Sturm sequences for two spins 4 in opposite fields

Two spins 4 with total Sᶻ = 0 have H = JS₁ᶻS₂ᶻ + b(S₁ᶻ − S₂ᶻ) + g(S₁⁺S₂⁻ + h.c.). Enclose the two lowest levels E₀ and E₁ for
  (a) J = −1, b = 2, g = 3
  (b) J = −1, b = −6, g = 3
  (c) J = 1, b = 8, g = 2
  (d) J = 2, b = 4, g = 1

Bounds are rounded outwards (lower ones down, upper ones up). Percentages come from the rounded numbers as printed, and are rounded up.

(a) In the states with S₁ᶻ = k − 4, for k = 0 to 8, H is tridiagonal, and the squared element from k to k + 1 is cₖ = g²(k + 1)²(8 − k)². The diagonal is d = (0, −3, −4, −3, 0, 5, 12, 21, 32), and c = (576, 1764, 2916, 3600, 3600, 2916, 1764, 576). With √c ≤ (24, 42, 54, 60, 60, 54, 42, 24), Gershgorin gives E₀ ≥ −120. Gaussian elimination writes H − E as a sum of squares, weighted by the pivots q₀ = d₀ − E and qₖ₊₁ = dₖ₊₁ − E − cₖ/qₖ. By Sylvester's law of inertia, as many are negative as there are levels below E. They are exact fractions, shown rounded:
E | pivots (rounded) | levels below E
−103 | 103.00, 94.41, 80.32, 63.69, 46.48, 30.55, 19.54, 33.70, 117.91 | 0
−102 | 102.00, 93.35, 79.10, 62.14, 44.06, 25.30, −1.26, 1526.16, 133.62 | 1
−67 | 67.00, 55.40, 31.16, −29.58, 188.70, 52.92, 23.90, 14.19, 58.42 | 1
−66 | 66.00, 54.27, 29.50, −35.86, 166.40, 49.37, 18.93, −6.18, 191.16 | 2
So −103 < E₀ < −102 and −67 < E₁ < −66. E₁ − E₀ is 36 to within 2.8%.

(b) The diagonal is d = (64, 45, 28, 13, 0, −11, −20, −27, −32), and c = (576, 1764, 2916, 3600, 3600, 2916, 1764, 576). With √c ≤ (24, 42, 54, 60, 60, 54, 42, 24), Gershgorin gives E₀ ≥ −125.
E | pivots (rounded) | levels below E
−108 | 172.00, 149.65, 124.21, 97.52, 71.09, 46.36, 25.10, 10.71, 22.23 | 0
−107 | 171.00, 148.63, 123.13, 96.32, 69.62, 44.29, 21.17, −3.34, 247.50 | 1
−73 | 137.00, 113.80, 85.50, 51.89, 3.63, −930.28, 56.13, 14.58, 1.48 | 1
−72 | 136.00, 112.76, 84.36, 50.43, 0.62, −5768.72, 52.51, 11.40, −10.51 | 2
So −108 < E₀ < −107 and −73 < E₁ < −72. E₁ − E₀ is 35 to within 2.9%.

(c) The diagonal is d = (−80, −57, −36, −17, 0, 15, 28, 39, 48), and c = (256, 784, 1296, 1600, 1600, 1296, 784, 256). With √c ≤ (16, 28, 36, 40, 40, 36, 28, 16), Gershgorin gives E₀ ≥ −101.
E | pivots (rounded) | levels below E
−95.2 | 15.20, 21.36, 22.49, 20.58, 17.46, 18.54, 53.29, 119.49, 141.06 | 0
−95.1 | 15.10, 21.15, 22.03, 19.26, 12.02, −23.04, 179.35, 129.73, 141.13 | 1
−78.4 | −1.60, 181.40, 38.08, 27.36, 19.93, 13.12, 7.62, 14.57, 108.83 | 1
−78.3 | −1.70, 171.89, 37.74, 26.96, 18.95, 8.87, −39.85, 136.98, 124.43 | 2
So −95.2 < E₀ < −95.1 and −78.4 < E₁ < −78.3. E₁ − E₀ is 16.8 to within 0.6%.

(d) The diagonal is d = (−64, −42, −24, −10, 0, 6, 8, 6, 0), and c = (64, 196, 324, 400, 400, 324, 196, 64). With √c ≤ (8, 14, 18, 20, 20, 18, 14, 8), Gershgorin gives E₀ ≥ −72.
E | pivots (rounded) | levels below E
−67.3 | 3.30, 5.91, 10.11, 25.26, 51.47, 65.53, 70.36, 70.51, 66.39 | 0
−67.2 | 3.20, 5.20, 5.51, −1.63, 313.08, 71.92, 70.70, 70.43, 66.29 | 1
−50.1 | −13.90, 12.70, 10.67, 9.74, 9.04, 11.83, 30.71, 49.72, 48.81 | 1
−50 | −14.00, 12.57, 10.41, 8.87, 4.92, −25.28, 70.82, 53.23, 48.80 | 2
So −67.3 < E₀ < −67.2 and −50.1 < E₁ < −50. E₁ − E₀ is 17.2 to within 0.6%.